A stack of four layers of electrons and holes

Fermions with the Coulomb interaction fill parallel planes, each with density 1/(πr_s²) and a neutralizing background in that plane, with no tunnelling. In Hartree units, we bound the ground-state energy per particle, ε, for d = 5, 10 and 20.

Layer | Height z | Charge | r_s | Flavours | Mass
1 | 0 | −1 | 10 | 2 | 2
2 | d | −1 | 8 | 6 | 5
3 | 2d | 1 | 6 | 6 | 0.5
4 | 3d | 1 | 10 | 2 | 5

Bounds on ε are rounded outwards (lower ones down, upper ones up). Gaps and the trial's gain come from the printed numbers.

A layer with ν flavours has kinetic energy at least t = 1/(ν m r_s²), and its Fermi sea has the exchange energy −8/(3π√ν r_s). From above, each layer is independently a sea, a polarized sea or a crystal (a polarized determinant of Gaussians on a triangular lattice). Let x be its share of the particles.

Layer | Share x | t | Exchange | Best state | Kinetic | Potential
1 | 144/913 | 0.00250 | −0.0600 | crystal | 0.0118 | −0.1013
2 | 225/913 | 0.000521 | −0.0433 | crystal | 0.0102 | −0.1301
3 | 400/913 | 0.00926 | −0.0578 | polarized | 0.0556 | −0.1415
4 | 144/913 | 0.00100 | −0.0600 | crystal | 0.00656 | −0.1041
So Σxt = 0.0047 and ε ≤ −0.096.

From below (Onsager, Lieb–Narnhofer), smear each charge of layer i, and its background, over a ball of radius Rᵢ, and let zᵢⱼ be the layers' distances. By Newton's theorem that can only lower repulsion, and leaves attraction alone if Rᵢ + Rⱼ ≤ zᵢⱼ. The smeared energy is positive, once the self-energies 3x/(5R) are added. A sheet's potential is −2πn|z|, so unsmearing the backgrounds costs xᵢ⟨|zᵢⱼ + h − h′| − zᵢⱼ⟩/r_s,j² for each ordered pair of layers, h and h′ being heights in their balls. Within a layer that's 18xR/(35r_s²). For hollow shells 3/5 and 18/35 become 1/2 and 2/3.

d = 5 | 1 | 2 | 3 | 4
R | 7.2 | 2.2 | 2.8 | 7.2
R/r_s | 0.72 | 0.28 | 0.47 | 0.72
self-energy | 0.0131 | 0.0672 | 0.0939 | 0.0131
own background | 0.0058 | 0.0044 | 0.0175 | 0.0058
Opposite charges about touch for 1–3 (7.2 + 2.8 ≤ 10) and 2–3 (2.2 + 2.8 ≤ 5). The overlap 3–4 (2.8 + 7.2 > 5) costs 0.0016 and 1–2 (7.2 + 2.2 > 5) costs 0.0007. So ε ≥ 0.0047 − 0.1873 − 0.0335 − 0.0023, which certifies −0.219.

d = 10 | 1 | 2 | 3 | 4
R | 10 | 5 | 5 | 9.7
R/r_s | 1.0 | 0.63 | 0.83 | 0.97
self-energy | 0.0095 | 0.0296 | 0.0526 | 0.0098
own background | 0.0081 | 0.0099 | 0.0313 | 0.0079
Opposite charges about touch for 2–3 (5 + 5 ≤ 10). The overlap 3–4 (5 + 9.7 > 10) costs 0.0002 and 1–2 (10 + 5 > 10) costs 0.0002. So ε ≥ 0.0047 − 0.1015 − 0.0572 − 0.0004, which certifies −0.155.

d = 20 | 1 | 2 | 3 | 4
R | 10.8 | 8.6 | 6.5 | 10.8
R/r_s | 1.1 | 1.1 | 1.1 | 1.1
self-energy | 0.0088 | 0.0172 | 0.0404 | 0.0088
own background | 0.0088 | 0.0170 | 0.0407 | 0.0088
No two layers' balls overlap. So ε ≥ 0.0047 − 0.0752 − 0.0753, which certifies −0.146.

ε ≥ | d = 5 | d = 10 | d = 20
equal shells | −0.228 (R = 2.5) | −0.160 (R = 5) | −0.156 (R = 6.3)
unequal shells | −0.200 | −0.155 | −0.152
unequal balls | −0.219 | −0.155 | −0.146
best gap/0.101, the trial's gain over Σxt | 103% | 58% | 50%